Young-diagram inequalities for an SU(3) strip with two sites and two triangles per cell

For each n ∈ ℤ, the sites aₙ and bₙ have three states (colours), P swaps two sites, and

H = Σₙ [2 [P(aₙ, bₙ) + P(aₙ, bₙ₊₁) + P(bₙ, aₙ₊₁)] + 3 P(aₙ, aₙ₊₁)].

Bound the ground-state energy per cell, e, in exact rationals.

Bounds and percentage ranges are rounded outwards (lower ends down, upper ends up), but values after ≈ are rounded to the nearest. The gap and percentages come from the printed bounds.

Averaged over n, let x = ⟨P(aₙ, bₙ)⟩, y = ⟨P(aₙ, aₙ₊₁)⟩ and z = ⟨P(aₙ, bₙ₊₁) + P(bₙ, aₙ₊₁)⟩/2, so that e = 2x + 3y + 4z. A block here is two groups of sites, with one coupling inside each and one between them. The sum P(A) of all swaps in a group equals Σ(column − row) over the boxes of its Young diagram, which has at most three rows and is written by row lengths. The swaps across are P(A; B) = P(A ∪ B) − P(A) − P(B), and α⊗β → γ gives the diagrams of A, B and A ∪ B. A block's lowest level, averaged over its images under the lattice's symmetries, is a linear inequality on the means, and a linear program combines these.

Single bonds give x ≥ −1, y ≥ −1 and z ≥ −1, so e ≥ −2 − 3 − 4 = −9. Such blocks of three gain nothing in x, y and z alone.

Blocks of four sites:
- P(a₁, b₂, a₃; a₂) is least for [21]⊗[1] → [211], at −2 − 0 = −2, so x + 2y ≥ −2 (the last optimum had −3).
- P(a₁, a₂; b₁, b₂) is least for [11]⊗[2] → [211], at −2 + 1 − 1 = −2, tied with [2]⊗[11] → [211] and [2]⊗[2] → [22], so x + z ≥ −1 (was −2).
- P(a₁, a₃; a₂, b₂) is least for [11]⊗[2] → [211], at −2 + 1 − 1 = −2, tied with [2]⊗[11] → [211] and [2]⊗[2] → [22], so y + z ≥ −1 (was −2).
Then e = (1/3)(x + 2y) + (5/3)(x + z) + (7/3)(y + z) ≥ −2/3 − 5/3 − 7/3 = −14/3 ≈ −4.6667. An optimal point is x = −2/3, y = −2/3, z = −1/3.

Blocks of five sites:
- P(a₁, b₁, b₂, a₃; a₂) is least for [22]⊗[1] → [221], at −2 − 0 = −2, tied with [31]⊗[1] → [311], so x + 2y + z ≥ −2 (was −7/3).
Then e = (1/2)(x + 2y + z) + (3/2)(x + z) + 2(y + z) ≥ −1 − 3/2 − 2 = −9/2 = −4.5. An optimal point is x = −1/2, y = −1/2, z = −1/2.

Blocks of six sites:
- P(a₁, b₁, b₂, a₃, b₃; a₂) is least for [32]⊗[1] → [321], at 0 − 2 = −2, tied with [41]⊗[1] → [411], so x + 2y + 2z ≥ −2 (was −5/2).
Then e = (x + 2y + 2z) + (x + z) + (y + z) ≥ −2 − 1 − 1 = −4. An optimal point is x = 0, y = 0, z = −1.

Bring in the uncoupled p = ⟨P(aₙ, aₙ₊₂)⟩, which must cancel in the end:
- P(a₁, a₂, b₂, a₃) is least in [211], at −1 − 2 + 1 = −2, so x + 2y + 2z + p ≥ −2.
- 2P(a₁, a₃; b₂) − P(a₁, a₃) is least for [11]⊗[1] → [111], at 2(−3 + 1) − (−1) = −3, tied with [2]⊗[1] → [21], so 4z − p ≥ −3.
Then e = (11/8)(x + 2y + 2z) + (1/8)(x + 2y + 2z + p) + (1/2)(x + z) + (1/8)(4z − p) ≥ −11/4 − 1/4 − 1/2 − 3/8 = −31/8 = −3.875. An optimal point is x = −1/4, y = −1/8, z = −3/4, p = 0.

Bring in the uncoupled q = ⟨P(bₙ, bₙ₊₁)⟩, r = ⟨P(aₙ, bₙ₊₂) + P(bₙ, aₙ₊₂)⟩/2 and t = ⟨P(bₙ, bₙ₊₂)⟩, which must cancel in the end:
- 4P(a₁, b₁, b₂, a₃, b₃; a₂) + P(a₁, b₁, b₂, a₃, b₃) is least for [221]⊗[1] → [222], at 4(−3 + 2) + (−2) = −6, tied with [32]⊗[1] → [321], so 6x + 8y + 10z + p + 2q + 2r + t ≥ −6.
- 3P(b₁, b₂, b₃; a₂) − P(b₁, b₂, b₃) is least for [21]⊗[1] → [211], at 3(−2 − 0) − 0 = −6, tied with [3]⊗[1] → [31], so 3x + 6z − 2q − t ≥ −6.
- −2P(a₁, b₁; a₃) + P(a₁, b₁) is least for [11]⊗[1] → [21], at −2(0 + 1) + (−1) = −3, tied with [2]⊗[1] → [3], so x − 2p − 2r ≥ −3.
- −2P(a₃, b₃; b₁) + P(a₃, b₃) is least for [11]⊗[1] → [21], at −2(0 + 1) + (−1) = −3, tied with [2]⊗[1] → [3], so x − 2r − 2t ≥ −3.
- −2P(b₂, a₃; b₁) + P(b₂, a₃) is least for [11]⊗[1] → [21], at −2(0 + 1) + (−1) = −3, tied with [2]⊗[1] → [3], so z − 2q − 2r ≥ −3.
Then e = (57/58)(x + 2y + 2z) + (15/116)(6x + 8y + 10z + p + 2q + 2r + t) + (7/116)(3x + 6z − 2q − t) + (3/116)(x − 2p − 2r) + (1/29)(x − 2r − 2t) + (9/116)(4z − p) + (2/29)(z − 2q − 2r) ≥ −57/29 − 45/58 − 21/58 − 9/116 − 3/29 − 27/116 − 6/29 = −108/29 ≈ −3.7241. An optimal point is x = −8/29, y = −8/29, z = −17/29, p = 19/29, q = 1/2, r = 41/58, t = 19/29.

All two-group blocks of up to six among seven consecutive sites (ordered a₁, b₁, a₂, …), with 10 unknowns, stay at −108/29. The uncoupled p, q, r and t were picked with hindsight, by trying subsets of the means in this program's certificate.

From above, take products of antisymmetrized blocks. A swap is −1 inside one, and between blocks its mean is the chance of equal colours. Periods of 1, 2, 3 and 4 cells were searched.
- Single sites, repeated every two cells: give colour 1 to a₁, colour 2 to b₁, b₂ and colour 3 to a₂. Then x = 0, y = 0 and z = 0, so e ≤ 0.
- Pairs, repeated every two cells: antisymmetrize a₁a₂ in colours {1, 2}; give colour 3 to b₁, b₂. Then x = 0, y = (−1 + 1/2)/2 = −1/4 and z = 0, so e ≤ −3/4 = −0.75.
- Up to three sites, repeated every three cells: antisymmetrize a₁b₁a₂ in a singlet and b₂a₃b₃ in a singlet. Then x = (−2×1 + 1/3)/3 = −5/9, y = (−1 + 2×1/3)/3 = −1/9 and z = (−2×1 + 4×1/3)/6 = −1/9, so e ≤ −17/9 ≈ −1.8889.

Numerically, weighted clusters of 9 sites certify e ≥ −3.323 (1 s), and a matrix-product state of bond dimension 32 certifies e ≤ −2.978 (2 s). The gap between the rational bounds −108/29 and −17/9 is 1.84, about 31% of the best upper bound's depth below the infinite-temperature energy of 3. By the numerical bounds, the rational lower bound's own error is 21 to 41% of that gap.

The matrix-product state has x = −0.457, y = −0.396, z = −0.219, p = 0.667, q = 0.906, r = 0.199 and t = 0.762 (uncertified). Its excess over −108/29, which includes its own error, is the sum of each inequality's slack times its multiplier:

inequality | slack | multiplier | product
x + 2y + 2z ≥ −2 | 0.313 | 57/58 | 0.308
6x + 8y + 10z + p + 2q + 2r + t ≥ −6 | 1.539 | 15/116 | 0.199
3x + 6z − 2q − t ≥ −6 | 0.741 | 7/116 | 0.045
x − 2p − 2r ≥ −3 | 0.811 | 3/116 | 0.021
x − 2r − 2t ≥ −3 | 0.621 | 1/29 | 0.021
4z − p ≥ −3 | 1.457 | 9/116 | 0.113
z − 2q − 2r ≥ −3 | 0.571 | 2/29 | 0.039

These products, from the rounded means, add up to 0.746.

With coupling J on the x and z bonds, e = Jx + 3y + 2Jz. Leaving out the uncoupled pairs, the inequalities above give:

J | optimal x, y, z | e ≥
0 to 3/2 | 0, −1, 0 | −3
3/2 to 12 | 0, 0, −1 | −2J